The monomer–dimer gas on a three-dimensional net with coordination 4, 5 and 6

The infinite net has sites A, B, C and D in each cell (r₁,r₂,r₃). The bonds are A–A(0,0,1), A–B, A–D, A–D(0,−1,0), B–B(0,0,1), B–C, B–D(1,0,0), C–C(0,0,1), C–D, D–D(0,0,1) and their translates, where a bare letter means cell 0. Dimers cover bonds, no two sharing a site, with activity z = 1/4. Bound the pressure p = lim (ln Z)/N per site.

Bounds are rounded outwards (lower ones down, upper ones up). Gaps and percentages come from the printed numbers.

By Heilmann–Lieb the matching polynomial's roots are real, with squares x ≤ 4(6 − 1) = 20. So p is the mean of g(x) = ½ ln(1 + (1/4)x), whose derivatives alternate in sign. By Godsil, ⟨xᵏ⟩ counts closed walks of length 2k on the tree of self-avoiding paths.

From A, the paths of 1, 2, … steps number 5, 22, 94, 366, 1430, and the closed walks of 2, 4, … steps 5, 5² + 3×4 + 2×5 = 47, 5³ + 2×5×22 + 3×4² + 2×5² + 94 = 537, then 6735 and 89123.
From B, the paths of 1, 2, … steps number 5, 20, 82, 326, 1302, and the closed walks of 2, 4, … steps 5, 5² + 3×4 + 3 + 5 = 45, 5³ + 2×5×20 + 3×4² + 3² + 5² + 82 = 489, then 5859 and 74599.
From C, the paths of 1, 2, … steps number 4, 15, 63, 252, 1019, and the closed walks of 2, 4, … steps 4, 4² + 4 + 2×3 + 5 = 31, 4³ + 2×4×15 + 4² + 2×3² + 5² + 63 = 306, then 3443 and 42008.
From D, the paths of 1, 2, … steps number 6, 25, 99, 388, 1537, and the closed walks of 2, 4, … steps 6, 6² + 3×4 + 3 + 2×5 = 61, 6³ + 2×6×25 + 3×4² + 3² + 2×5² + 99 = 722, then 9203 and 122650.
With seven rings of 4 bonds per cell, the mean first departs from that on the tree of all non-reversing paths at k = 4: 6324 − 8×7/4 = 6310.

For k = 0, 1, …, the moments mₖ = ⟨xᵏ⟩ begin 1, 5, 46, 1027/2, 6310, 82095, 2218097/2, 30772003/2. The means of (20 − x)xᵏ begin 15, 54, 813/2, 3960, 44105, 1065703/2.

A Gauss, Radau or Lobatto rule replaces the spectrum by a few weighted nodes with the same moments up to order K, fixing none, one or both ends of x's range as nodes. The others are the roots of a polynomial that is orthogonal under the weight which vanishes at those ends. The rule integrates a Hermite interpolant of g, whose remainder has one sign, so rules with a node at 0 give lower bounds and the others upper bounds.
K = 1: Lobatto gives (3/4) g(0) + (1/4) g(20), so p ≥ 0.223.
   Gauss gives g(5), so p ≤ 0.406.
K = 2: Radau gives (21/46) g(0) + (25/46) g(46/5), so p ≥ 0.324.
   Radau gives (75/82) g(18/5) + (7/82) g(20) ≈ 0.29353 + 0.07648, so p ≤ 0.371.
K = 3: Lobatto gives 0.3913 g(0) + 0.5752 g(271/36) + (301/8980) g(20) ≈ 0 + 0.304 + 0.030, so p ≥ 0.334.
   Gauss, from the roots of 2x² − 27x + 43, gives 0.67838 g((27 − √385)/4) + 0.32162 g((27 + √385)/4) ≈ 0.12863 + 0.21943, so p ≤ 0.349.
K = 4: Radau, from the roots of 602x² − 10572x + 35437, gives 0.2898 g(0) + 0.499856 g(4.51039) + 0.21036 g(13.051) ≈ 0 + 0.18869 + 0.15250, so p ≥ 0.3411.
   Radau, from the roots of 1414x² − 16644x + 21599, gives 0.6155 g(1.485) + 0.37108 g(10.286) + 0.01346 g(20) ≈ 0.0972 + 0.2362 + 0.0121, so p ≤ 0.3455.
K = 5: Lobatto, from the roots of 64797x² − 1029240x + 2996110, gives 0.2621 g(0) + 0.47915 g(3.8387) + 0.25334 g(12.045) + 0.005455 g(20) ≈ 0 + 0.16118 + 0.17596 + 0.00489, so p ≥ 0.3420.
   Gauss, from the roots of 20538x³ − 445214x² + 2350224x − 1817539, gives 0.4876 g(0.9302) + 0.3651 g(6.841) + 0.1473 g(13.91) ≈ 0.0510 + 0.1820 + 0.1104, so p ≤ 0.3434.

Gaps are relative to the last row's midpoint, p ≈ 0.343, and some odd K are skipped.
K | p ≥ | p ≤ | gap/p
6 | 0.34269 | 0.34314 | 0.13%
7 | 0.34277 | 0.34293 | 0.047%
8 | 0.342848 | 0.342901 | 0.015%
10 | 0.3428662 | 0.3428726 | 0.0019%
12 | 0.34286848 | 0.34286928 | 0.00023%
These rules and 12 exact moments took 3 s. The Mayer series begins 5/8 − 23/32 + 1027/768 − 3155/1024 ≈ −1.838, with growing terms. At K = 8, knowing only x ≤ 40 gives p ≤ 0.342914, and having no ceiling p ≤ 0.342929, which multiply the gap by 1.2 and 1.5.

The covered share of the sites is ρ = ⟨zx/(1 + zx)⟩. Its derivatives in x alternate too, and the rules without the top node are Padé approximants. These are the first few.
ρ ≤ 5z/(1 + 5z) ≤ 0.5556
ρ ≥ 25z/(5 + 46z) ≥ 0.3787
ρ ≤ (10z + 43z²)/(2 + 27z + 43z²) ≤ 0.4536
ρ ≥ (3010z + 25168z²)/(602 + 10572z + 35437z²) ≥ 0.4259
ρ ≤ (102690z + 1281322z² + 1817539z³)/(20538 + 445214z + 2350224z² + 1817539z³) ≤ 0.4368
K = 12 gives 0.4338481 ≤ ρ ≤ 0.4338574. The Bethe approximation, which ignores rings, gives p ≈ 0.34272, and that lies 0.043% of p below the lower bound.